Free energy of a mixed-spin Heisenberg cluster of six sites

Quantum spins a, c, d, e, f of size 3/2 and b of size 1/2 have H = ΣJ S·S′ = a·b + b·c + b·d − 2 (c·e + d·f). With ħ and Boltzmann's constant 1, bound F = −T ln Z at T = 2.

Bounds are rounded outwards (lower ones down, upper ones up), and the gaps between them come from the printed numbers.

There are 4⁵ × 2 = 2048 states. With X = S(S + 1) = 15/4 and 3/4, the means mₙ of Hⁿ over them are m₁ = 0, m₂ = ΣJ²XX′/3 = (3×(3/4)×(15/4) + 2×4×(15/4)²)/3 = 645/16 and, with no triangles, m₃ = −ΣJ³XX′/6 = −(3×(3/4)×(15/4) − 2×8×(15/4)²)/6 = 1155/32. Exact integer traces give the next ones as 982065/256, 2756385/256, 2005641765/4096, 21410605965/8192.

Adding angular momenta, b·(a + c + d) ≥ −11/4, −2 c·e ≥ −9/2 and −2 d·f ≥ −9/2, so H ≥ −47/4. Likewise b·(a + c + d) ≤ 9/4, −2 c·e ≤ 15/2 and −2 d·f ≤ 15/2, so H ≤ 69/4.

Z/2048 is the mean over the spectrum of φ(x) = exp(−(1/2)x), whose derivatives alternate in sign. A Gauss, Radau or Lobatto rule replaces the spectrum by a few weighted nodes with the same first K moments. It fixes none, one or both of those two ends as nodes, and the others are the roots of an orthogonal polynomial. By Hermite's remainder it overestimates Z if it has a node at −47/4, and otherwise underestimates it.
K = 2: Radau gives (645/2854) φ(−47/4) + 0.7740 φ(645/188) ≈ 80.46 + 0.14, so F ≥ −24.029.
   Radau gives 0.8807 φ(−215/92) + (215/1802) φ(69/4) ≈ 2.8333 + 2×10⁻⁵, so F ≤ −17.332.
K = 3: Lobatto gives 0.16056 φ(−47/4) + 0.7819 φ(495/433) + 0.05755 φ(69/4) ≈ 57.16 + 0.44 + 1×10⁻⁵, so F ≥ −23.357.
   Gauss, from the roots of 688x² − 616x − 27735, gives 0.53517 φ(−5.9173) + 0.46483 φ(6.8126) ≈ 10.31 + 0.02, so F ≤ −19.919.
K = 4: Radau, from the roots of 595920x² − 4028896x − 12031035, gives 0.1020 φ(−47/4) + 0.6124 φ(−2.242) + 0.2856 φ(9.003) ≈ 36.31 + 1.88 + 0.003, so F ≥ −22.535.
   Radau, from the roots of 443632x² + 1313280x − 13886585, gives 0.40387 φ(−7.2674) + 0.5677 φ(4.307) + 0.02840 φ(69/4) ≈ 15.288 + 0.066 + 5×10⁻⁶, so F ≤ −20.711.
K = 5: Lobatto, from the roots of x² − 2.885x − 24.62, gives 0.08212 φ(−47/4) + 0.5103 φ(−3.725) + 0.3915 φ(6.610) + 0.01610 φ(69/4) ≈ 29.24 + 3.29 + 0.01 + 3×10⁻⁶, so F ≥ −22.215.
   Gauss, from the roots of x³ − 2.697554x² − 92.74609x + 72.65141, gives 0.260368 φ(−8.79168) + 0.56684 φ(0.77099) + 0.1728 φ(10.72) ≈ 21.119 + 0.386 + 0.001, so F ≤ −21.385.
K = 6: Radau, from the roots of x³ − 9.113x² − 49.37x + 202.2, gives 0.06153 φ(−47/4) + 0.3554 φ(−5.715) + 0.4688 φ(2.988) + 0.1143 φ(11.84) ≈ 21.91 + 6.19 + 0.11 + 0.0003, so F ≥ −21.929.
   Radau, from the roots of x³ + 1.5565x² − 80.153x − 60.510, gives 0.20843 φ(−9.3992) + 0.5269 φ(−0.7493) + 0.2554 φ(8.592) + 0.009230 φ(69/4) ≈ 22.91 + 0.77 + 0.003 + 2×10⁻⁶, so F ≤ −21.578.

Twenty traces took 3 s. Gaps are relative to −T ln 2048 − F, which is 6.51 at the last row's midpoint, and some odd K are skipped.
K | F ≥ | F ≤ | gap
6 | −21.929 | −21.578 | 5.4%
7 | −21.834 | −21.698 | 2.1%
8 | −21.779 | −21.731 | 0.74%
9 | −21.764 | −21.748 | 0.25%
10 | −21.7572 | −21.7528 | 0.068%
12 | −21.75510 | −21.75479 | 0.0048%
14 | −21.754936 | −21.754919 | 0.00026%
15 | −21.7549294 | −21.7549259 | 5.4×10⁻⁵%
For the lower bound at K = 6, the bond-by-bond floor −51/4 gives −22.042, and the floor −11.66 from a certified diagonalization gives −21.918.

Lieb's coherent-state bounds put Z/2048 between those of classical spins of lengths S and S + 1. On this tree they are products of sinh(u)/u over bonds, where u is |J|/T times the two lengths. The shorter spins have u = 3/8 (×3), 9/4 (×2) and the longer ones 15/8 (×3), 25/4 (×2), so −33.33 ≤ F ≤ −18.32.

The susceptibility has χT = tr M²e^(−H/T)/Z, with M = ΣSᶻ. The same rules bound that trace, on the spectrum weighted by M², and it is divided by the opposite bound on Z. The mean of M² over all states is ΣX/3 = 13/2, that of M²H is (2/9)ΣJXX′ = −85/8, and higher powers of H give 7905/32, −99295/128, 10991885/512, −125804385/2048. With K = 12:
T | F ≥ | F ≤ | χT ≥ | χT ≤
8 | −63.350 | −63.349 | 7.644 | 7.645
4 | −34.705 | −34.704 | 8.351 | 8.352
2 | −21.756 | −21.754 | 9.099 | 9.102
1 | −16.11 | −16.08 | 10.25 | 10.61
1/2 | −13.71 | −13.50 | 9.30 | 17.44